A sum of squares for two coupled anharmonic coordinates

(a) A particle in two dimensions has H = −∇² + V with V = x⁴/4 + x²y²/4 + 2y⁴ − x²y/2 + x²/2 (ħ²/2m = 1). E₀ is its lowest energy. Enclose E₀ between a sum of squares and a Gaussian.
(b) As in (a), with V = x⁴/4 + x²y² + 2y⁴ − x²y/2 + x²/2.
(c) As in (a), with V = x⁴/4 + 9x²y² + 2y⁴ − x²y/2 + x²/2.

Bounds are rounded outwards (lower ones down, upper ones up). Gaps and percentages come from the rounded numbers as printed.

(a) For any real vector field W, H = ΣAᵢ†Aᵢ + U with Aᵢ = ∂ᵢ + Wᵢ and U = V + div W − |W|². So E₀ ≥ min U.

W = (3x/4, 3y/4) has div W = 3/2 and |W|² = 9x²/16 + 9y²/16, so
  U = x⁴/4 + x²y²/4 + 2y⁴ − x²y/2 − x²/16 − 9y²/16 + 3/2
    = (1/4)(x² + y²/2 − y − 1/8)² + (31/16)(y² + 2y/31 − 33/124)² + (15/62)(y + 1/120)² + 2609/1920
and E₀ ≥ 2609/1920 > 1.358.

W = (2x/3, 4y/3) has div W = 2 and |W|² = 4x²/9 + 16y²/9, so
  U = x⁴/4 + x²y²/4 + 2y⁴ − x²y/2 + x²/18 − 16y²/9 + 2
    = (1/4)(x² − 7/18)² + 2(y² − 4/9)² + (1/4)(xy − x)² + 677/432
and E₀ ≥ 677/432 > 1.567.

W = (4x/5, 6y/5 − 1/20) has div W = 2 and |W|² = 16x²/25 + 36y²/25 − 3y/25 + 1/400, so
  U = x⁴/4 + x²y²/4 + 2y⁴ − x²y/2 − 7x²/50 − 36y²/25 + 3y/25 + 799/400
    = (1/4)(x² + y²/4 − y/2 − 53/100)² + (127/64)(y² + 2y/127 − 1199/3175)² + (1/8)(xy − x)² + (63/1016)(y + 47/525)² + 23013/14000
and E₀ ≥ 23013/14000 > 1.643.

W = (9x/10, 13y/10 − x²/5) has div W = 11/5 and |W|² = x⁴/25 − 13x²y/25 + 81x²/100 + 169y²/100, so
  U = 21x⁴/100 + x²y²/4 + 2y⁴ + x²y/50 − 31x²/100 − 169y²/100 + 11/5
    = (21/100)(x² + 25y²/42 + y/21 − 16/21)² + (647/336)(y² − 2y/647 − 1268/3235)² + x²/100 + (123/12940)(y + 114/205)² + 9119/5125
and E₀ ≥ 9119/5125 > 1.779.

Upper bound. Let ψ² be Gaussian with variances (α, β) and mean (0, y₀), so that its kinetic energy is 1/(4α) + 1/(4β). Here ⟨V⟩ = 3α²/4 + y₀²α/4 + αβ/4 + 2y₀⁴ + 12y₀²β + 6β² − y₀α/2 + α/2. With α = 1/2, β = 1/4 and y₀ = 0, E₀ ≤ (1/2 + 1) + (3/16 + 1/32 + 3/8 + 1/4) = 75/32 < 2.344.

So 1.779 ≤ E₀ ≤ 2.344, a gap of 25% of the zero-point energy. Numerically (uncertified) E₀ ≈ 2.2878. On the same scale the lower bounds 1.358, 1.567, 1.643 and 1.779 miss it by 41%, 32%, 28% and 22%, and the upper by 2.5%.

(b) W = (x, y) has div W = 2 and |W|² = x² + y², so
  U = x⁴/4 + x²y² + 2y⁴ − x²y/2 − x²/2 − y² + 2
    = (1/4)(x² + 4y²/3 − y/3 − 6/5)² + (14/9)(y² + y/14 − 6/35)² + (1/3)(xy − x/2)² + x²/60 + (25/84)(y − 34/125)² + 2948/1875
and E₀ ≥ 2948/1875 > 1.57.

W = (x, 3y/2) has div W = 5/2 and |W|² = x² + 9y²/4, so
  U = x⁴/4 + x²y² + 2y⁴ − x²y/2 − x²/2 − 9y²/4 + 5/2
    = (1/4)(x² + 3y²/2 − 3/2)² + (23/16)(y² − 9/23)² + (1/4)(xy − x)² + 79/46
and E₀ ≥ 79/46 > 1.71.

W = (x, 4y/3 − 1/15) has div W = 7/3 and |W|² = x² + 16y²/9 − 8y/45 + 1/225, so
  U = x⁴/4 + x²y² + 2y⁴ − x²y/2 − x²/2 − 16y²/9 + 8y/45 + 524/225
    = (1/4)(x² + 4y²/3 − 2y/3 − 17/15)² + (14/9)(y² + y/7 − 107/280)² + (1/3)(xy − x/4)² + 11x²/240 + (1/42)(y − 19/30)² + 7651/4320
and E₀ ≥ 7651/4320 > 1.77.

W = (x, 7y/5 − x²/5) has div W = 12/5 and |W|² = x⁴/25 − 14x²y/25 + x² + 49y²/25, so
  U = 21x⁴/100 + x²y² + 2y⁴ + 3x²y/50 − x²/2 − 49y²/25 + 12/5
    = (21/100)(x² + 15y²/7 + y/7 − 25/21)² + (29/28)(y² − 9y/145 − 629/1450)² + x²y²/10 + (1/580)(y + 227/50)² + 35099/18750
and E₀ ≥ 35099/18750 > 1.87.

Upper bound. Here ⟨V⟩ = 3α²/4 + y₀²α + αβ + 2y₀⁴ + 12y₀²β + 6β² − y₀α/2 + α/2. With α = 1/2, β = 1/4 and y₀ = 0, E₀ ≤ (1/2 + 1) + (3/16 + 1/8 + 3/8 + 1/4) = 39/16 < 2.44.

So 1.87 ≤ E₀ ≤ 2.44, a gap of 24% of the zero-point energy. Numerically (uncertified) E₀ ≈ 2.379. On the same scale the lower bounds 1.57, 1.71, 1.77 and 1.87 miss it by 34%, 28%, 26% and 21%, and the upper by 2.6%.

(c) W = (x, y) has div W = 2 and |W|² = x² + y², so
  U = x⁴/4 + 9x²y² + 2y⁴ − x²y/2 − x²/2 − y² + 2
    = (1/4)(x² + 2y² − 51/50)² + (y² + 1/100)² + 8(xy − x/32)² + 7x²/3200 + 8699/5000
and E₀ ≥ 8699/5000 > 1.73.

W = (x, 4y/3) has div W = 7/3 and |W|² = x² + 16y²/9, so
  U = x⁴/4 + 9x²y² + 2y⁴ − x²y/2 − x²/2 − 16y²/9 + 7/3
    = (1/4)(x² + 8y²/3 − 4/3)² + 2y⁴/9 + (23/3)(xy − 3x/92)² + 175x²/1104 + 17/9
and E₀ ≥ 17/9 > 1.88.

Upper bound. Here ⟨V⟩ = 3α²/4 + 9y₀²α + 9αβ + 2y₀⁴ + 12y₀²β + 6β² − y₀α/2 + α/2. With α = 1/4, β = 1/4 and y₀ = 0, E₀ ≤ (1 + 1) + (3/64 + 9/16 + 3/8 + 1/8) = 199/64 < 3.11.

So 1.88 ≤ E₀ ≤ 3.11, a gap of 41% of the zero-point energy. Numerically (uncertified) E₀ ≈ 3.001. On the same scale the lower bounds 1.73 and 1.88 miss it by 42% and 37%, and the upper by 3.6%.